Spectral gap of a quantum graph with ten vertices and twelve wires

The wires are AB, AD, AF, BC, BH, CE, CI, DE, DF, EG, FG, GJ of length 1. The Hamiltonian is −d²/dx², with ψ continuous and outgoing slopes that add up to zero at each vertex, so λ₁ = 0. Bound the gap λ₂. How far does it fall when a wire is cut at its midpoint?

Bounds are rounded outwards (lower ones down, upper ones up). Percentages and ratios come from the printed bounds.

Cutting BH, CI or GJ disconnects the graph, so rearrangement compares it only with an interval of the same length 12 (Nicaise): λ₂ ≥ π²/144 ≥ 0.0685.

From above, take ψ linear on each wire, with A = 0, B = −8, C = −7, D = 3, E = 2, F = 5, G = 8, H = −11, I = −10, J = 11.

wire | ℓ | ∫ψ′² | ∫ψ | ∫ψ²
AB | 1 | 64 | −4 | 64/3
AD | 1 | 9 | 3/2 | 3
AF | 1 | 25 | 5/2 | 25/3
BC | 1 | 1 | −15/2 | 169/3
BH | 1 | 9 | −19/2 | 91
CE | 1 | 81 | −5/2 | 13
CI | 1 | 9 | −17/2 | 73
DE | 1 | 1 | 5/2 | 19/3
DF | 1 | 4 | 4 | 49/3
EG | 1 | 36 | 5 | 28
FG | 1 | 9 | 13/2 | 43
GJ | 1 | 9 | 19/2 | 91
all | 12 | 257 | −1/2 | 1352/3

With its mean removed, λ₂ ≤ 257/(1352/3 − (−1/2)²/12) = 12336/21631 ≤ 0.5703.

On all such functions, ∫ψ′² − 0.54∫ψ² has the diagonal (2.46, 2.46, 2.46, 2.46, 2.46, 2.46, 2.46, 0.82, 0.82, 0.82) and the off-diagonals −1.09 for ℓ = 1. Of its pivots 2.46, 1.98, 1.86, 1.82, 0.968, −1.67, 5.26, 0.420, 0.368, 0.098, one is negative, so these functions' gap exceeds 0.54. The rest of a general ψ vanishes at the vertices, adds its energy without a cross term, and costs at least π². By Cauchy–Schwarz, 1/λ₂ ≤ 1/0.54 + 1/π², so λ₂ ≥ 0.5119. Dividing the wires into equal elements, the same two arguments give:

length | nodes | lower | upper | width/upper | time
1 | 10 | 0.538 | 0.570 | 5.6% | 1 ms
1/2 | 22 | 0.5428 | 0.5505 | 1.4% | 2 ms
1/4 | 46 | 0.5438 | 0.5458 | 0.37% | 4 ms
1/8 | 94 | 0.54415 | 0.54462 | 0.086% | 7 ms

On a wire of length ℓ, a solution of energy k² is fixed by its end values, which allows an exact count. The number of levels below k² is Σ⌊kℓ/π⌋ plus the number of negative Gaussian pivots of the vertex matrix with diagonal Σ cot kℓ and off-diagonals −1/sin kℓ.

Here every kℓ is below π, so only the pivots count.

k | pivots, A to J | count
0.73772 | 3.30, 2.63, 2.46, 2.40, 1.18, −3.14, 6.34, 0.517, 0.440, 1.8×10⁻⁵ | 1
0.73773 | 3.30, 2.63, 2.46, 2.40, 1.18, −3.14, 6.34, 0.517, 0.440, −6.6×10⁻⁵ | 2

The count alone gives 0.544230 ≤ λ₂ ≤ 0.544246, and its lower bound is 7.9 times the first one.

A cut only removes a constraint, so it cannot raise λ₂. The same count is repeated for each wire that lies on a loop.

cut | trial ψ at its vertices | new λ₂ ≥ | new λ₂ ≤ | change of midpoint
CE | −7, 2 | 0.20189 | 0.20190 | −63%
AB | 0, −8 | 0.21042 | 0.21043 | −61%
EG | 2, 8 | 0.30247 | 0.30248 | −44%
AF | 0, 5 | 0.40940 | 0.40941 | −25%
AD | 0, 3 | 0.47788 | 0.47789 | −12%
FG | 5, 8 | 0.35076 | 0.35077 | −36%
DF | 3, 5 | 0.51869 | 0.51871 | −4.7%
BC | −8, −7 | 0.27157 | 0.27158 | −50%
DE | 3, 2 | 0.46777 | 0.46778 | −14%

Among these, the largest fall is 63%, for CE.